Stretching zero-point energy of cyanophosphine

Consider the 4 bonds of cyanophosphine (SMILES N#CP), leaving out all other motion: 1 is C–N (1.161 Å, a = 2.15 Å⁻¹); 2 is C–P (1.799 Å, a = 1.63 Å⁻¹); 3 and 4 are P–H (1.428 Å, a = 1.63 Å⁻¹). With Δrᵢ a bond's extension and aᵢ its Morse parameter, let xᵢ = aᵢΔrᵢ ∈ ℝ, pᵢ = −i∂/∂xᵢ and yᵢ = 1 − exp(−xᵢ). Wilson's kinetic matrix and B3LYP/def2-SVP force constants, rounded and without couplings under 0.4%, give symmetric matrices g and f. In cm⁻¹, H = p·gp + y·fy, with

p·gp = 12.1p₁² + 5.18p₂² + 45.9(p₃² + p₄²) − 9.8p₁p₂ − 0.26(p₂p₃ + p₂p₄),
y·fy = 107000y₁² + 32200y₂² + 31200(y₃² + y₄²) + 1800y₁y₂ + 360(y₂y₃ + y₂y₄).

Bound its lowest eigenvalue E. All claims are about this model, not about experiment.

Bounds, including any figure marked "at least", are rounded outwards (lower ones down, upper ones up); within lower bounds, ε and d·η/2 are rounded up, and the bonds' energies down, while the full N is shrunk slightly. The percentages below come from the printed numbers.

Uncoupled, each bond would be a Morse oscillator with energy √(gᵢᵢfᵢᵢ) − gᵢᵢ/4, in all 1134.824 + 407.112 + 2·1185.220 = 3912.376. Since |2gᵢⱼpᵢpⱼ| ≤ ε(gᵢᵢpᵢ² + gⱼⱼpⱼ²) for ε = |gᵢⱼ|/√(gᵢᵢgⱼⱼ), and likewise for f, paying for the cross terms leaves the shares (0.381, 0.363, 0.991, 0.991) of the gᵢᵢ and (0.984, 0.972, 0.994, 0.994) of the fᵢᵢ. So E ≥ 695.54 + 242.12 + 2·1176.34 = 3290.34, and with one quantum in bond 2 the next level is at least 3771.76.

Completing a square with any vector field F(x) gives p·gp ≥ div F − F·g⁻¹F. Take F = N(y − η) for a matrix N with diagonal d, so that div F = Σdᵢ(1 − yᵢ), and put η = f⁻¹d/2. What remains is a quadratic form, and

E ≥ tr N − d·η/2 whenever f − Nᵀg⁻¹N ⪰ 0.

For N = diag(820.7, 183, 1193.4, 1193.4) that matrix has the pivots 16800, 2100, 86.6, 3.14, and E ≥ 3390.5 − 24.61. The choice N = √(gf) makes the matrix vanish. Its trace is half the sum of the harmonic frequencies 627.1, 2327.5, 2393.4, 2393.4, which before their rounding is at least 3870.68. It has d = (1120.41, 356.90, 1196.69, 1196.69) and η = (0.00519, 0.00518, 0.0191, 0.0191), whose unrounded values give d·η/2 ≤ 26.75. A rounded version that passes the test exactly is N = [1120.4, −99.43, −0.47, −0.47; −351.74, 356.89, −2.12, −2.12; 0.35, 2.65, 1196.67, −0.01; 0.35, 2.65, −0.01, 1196.67], which gives 3843.88.

From above, take the product of exp(−bᵢ(1 − mᵢ)xᵢ + bᵢyᵢ), with b = (94.04, 78.84, 26.07, 26.07) and means ⟨y⟩ = m = (0.00527, 0.00598, 0.0191, 0.0191). Its energy is 1942.68 (kinetic) + 1942.82 (variances) + 27.03 (m·fm). Ritz's method multiplies it by polynomials in y. Each distance below is to the best opposite bound, 3843.93 or 3844.06, relative to the anharmonic correction 26.75.

method | bound | distance | time
N diagonal | ≥ 3365.89 | 1790% | 20 ms
N on bonds that meet (12 entries) | ≥ 3843.91 | 0.56% | 20 ms
N full (16 entries) | ≥ 3843.93 | 0.49% | 9 ms
degree 0 (1 function) | ≤ 3912.6 | 257% | 20 ms
degree 2 (15 functions) | ≤ 3848.5 | 17% | 20 ms
degree 4 (70 functions) | ≤ 3844.41 | 1.8% | 30 ms
degree 6 (210 functions) | ≤ 3844.09 | 0.60% | 40 ms
degree 8 (495 functions) | ≤ 3844.06 | 0.49% | 40 ms

Temple's inequality cannot start, since 3771.76 is 72.3 below the trial energy. So 3843.93 ≤ E ≤ 3844.06 for cyanophosphine, and the uncoupled value is too high by at least 68.

Forcing some entries of N to zero, and maximizing its trace again, shows what the 4 kinds of pair with the largest |NᵢⱼNⱼᵢ| are worth; the loss is the fall in the lower bound. Couplings are relative to the geometric mean of the diagonal, and the correlation of the y's is the Ritz state's.

pairs | bonds | in g | in f | correlation | loss
(1,2) | C–N, C–P | −0.619 | 0.015 | −0.311 | 470
(2,3) (2,4) | C–P, P–H | −0.008 | 0.006 | −0.006 | <0.3
(1,3) (1,4) | C–N, P–H | 0 | 0 | 0.0002 | <0.3
(3,4) | P–H, P–H | 0 | 0 | 1×10⁻⁵ | <0.3

For other masses, recalculate the full N, and the Ritz value at degree 8 with b and m adapted to the new g. A deuteron on bond 3 makes g₃₃ = 23.7 and 3512.67 ≤ E ≤ 3512.80.

Gaps and ratios use the printed bounds unless stated. Intermediate decimals and uncertified values are each rounded from full precision. The final lower bound is that of the full N, kept to eight decimals. The rounded N that is printed proves less.